Is there a gap in a qutrit chain with the moves 00 ↔ 12 ↔ 21 and 01 ↔ 10?

Each site of an infinite chain has the states |0⟩, |1⟩, |2⟩, and H = Σhᵢ, where hᵢ acts on 2 consecutive sites as P₁ + P₂ + P₃, with orthogonal projectors on
P₁: |00⟩ − 2|12⟩ − |21⟩
P₂: |01⟩ − |10⟩
P₃: the span of |11⟩, |20⟩
Bound Δ, the infimum of the positive spectrum over all finite defects and domain walls between zero-energy states.

All bounds are rounded outwards (lower ones down, upper ones up). The percentage width comes from the printed bounds, as does the percentage after “at least”, which is rounded down.

The moves conserve the count N(1) − N(2). Up to period 3, the repeating pattern on which no term acts is 2.

Upper bounds. H maps a finite defect in such patterns only to other shapes and positions of it, and any positive level among these is at least Δ (z is the Bloch phase per step, tried at ±1). A search of hundreds of defects for low levels gave these examples:
- …222 0 222… cannot move. On it H = 1.
- …222 1 222… and …222 00 222… form a closed class, which travels in steps of 1. On it 6H = [[5+2z+2z⁻¹,−1−2z⁻¹], [−1−2z,7]]. At z = −1 the lowest level is (4 − √10)/6 ≤ 0.139621.

On 3 sites, h₁+h₂ splits the strings on which it acts into connected classes:
000 012 021 102 120 201 210: [[2,−2,−1,0,−2,0,−1], [−2,7,2,−3,0,0,0], [−1,2,1,0,0,0,0], [0,−3,0,3,0,0,0], [−2,0,0,0,10,0,2], [0,0,0,0,0,9,−3], [−1,0,0,0,2,−3,4]]/6, characteristic polynomial x(72x⁶ − 432x⁵ + 964x⁴ − 976x³ + 439x² − 78x + 3), eigenvalues 0, 0.0520, 0.357, 0.453, 1.55, …
001 010 100 112 121 211: [[4,−3,0,0,−2,−1], [−3,6,−3,0,0,0], [0,−3,4,−2,−1,0], [0,0,−2,10,2,0], [−2,0,−1,2,5,2], [−1,0,0,0,2,7]]/6, characteristic polynomial 144x⁶ − 864x⁵ + 1964x⁴ − 2096x³ + 1041x² − 194x + 1, eigenvalues 0.00530, 0.484, 0.675, 1.32, …
002 122 200 212 221: [[1,−2,0,−1,0], [−2,4,0,2,0], [0,0,7,−2,−1], [−1,2,−2,5,2], [0,0,−1,2,1]]/6, characteristic polynomial x²(x − 1)(18x² − 36x + 13), eigenvalues 0 (×2), (6 − √10)/6, 1, (6 + √10)/6
011 101 110: [[3,−1,0], [−1,2,−1], [0,−1,3]]/2, eigenvalues 1/2, 3/2, 2
020 (and 2 more with this spectrum): 1
111: 2

Lower bounds. Let εₘ be the least nonzero level of m consecutive terms with open ends. Terms more than 1 apart commute, so their products are ≥ 0, and ‖h‖ ≤ 1. Squaring the block and adding its translates, as Knabe did, then gives Δ ≥ (mεₘ − 1)/(m − 1), which no length below makes positive. More flexibly, a semidefinite program makes Σᵢⱼhᵢhⱼ/(m − |i − j|) − γΣhᵢ/m + Y⊗1 − 1⊗Y ≥ 0 on the block, where Y acts on the excited states of m − 1 terms, within each class of strings that they connect. Over all translates Y cancels and only distant products are missing, so H² ≥ γH and Δ ≥ γ.
m | largest matrix | εₘ ≥ | in the class of | unknowns in Y | γ | seconds
2 | 7 | 0.00530 | 001 | 4 | fails (≈ −0.87) | 0.01
3 | 19 | 0.00200 | 0000 | 58 | 0.0546 | 0.06
4 | 51 | 0.000555 | 00002 | 533 | 0.139620 | 0.2
5 | 141 | 0.000142 | 000022 | – | not run | 0.05

What mattered at m = 4. Each version of that inequality is limited by a worst block state (uncertified), whose products at distance 0, 1, … add up to about the best γ, in units of its energy. With Y = 0 it has 44, 52, 4, <1% of its energy on successive terms, whereas Y forces equal shares.
version | % of its energy in the leading parts of h | products by distance | γ
Y = 0 | P₁: 48, P₃: 27, P₂: 25 | 1.000, −1.361, 0.049, 0.001 | none
no products beyond distance 1 | P₃: 47, P₂: 28, P₁: 25 | 1.000, −1.155 | none
full | P₁: 82, P₃: 18 | 1.000, −0.860, ≈0, ≈0 | 0.139620

So 0.139620 ≤ Δ ≤ 0.139621, a width of under 0.001% of the upper bound. The level ε₅ ≤ 0.000143, with 43, 51, 5, 1, <1% of its energy on successive terms, lies at least 99% below Δ: the ends put it inside the bulk gap.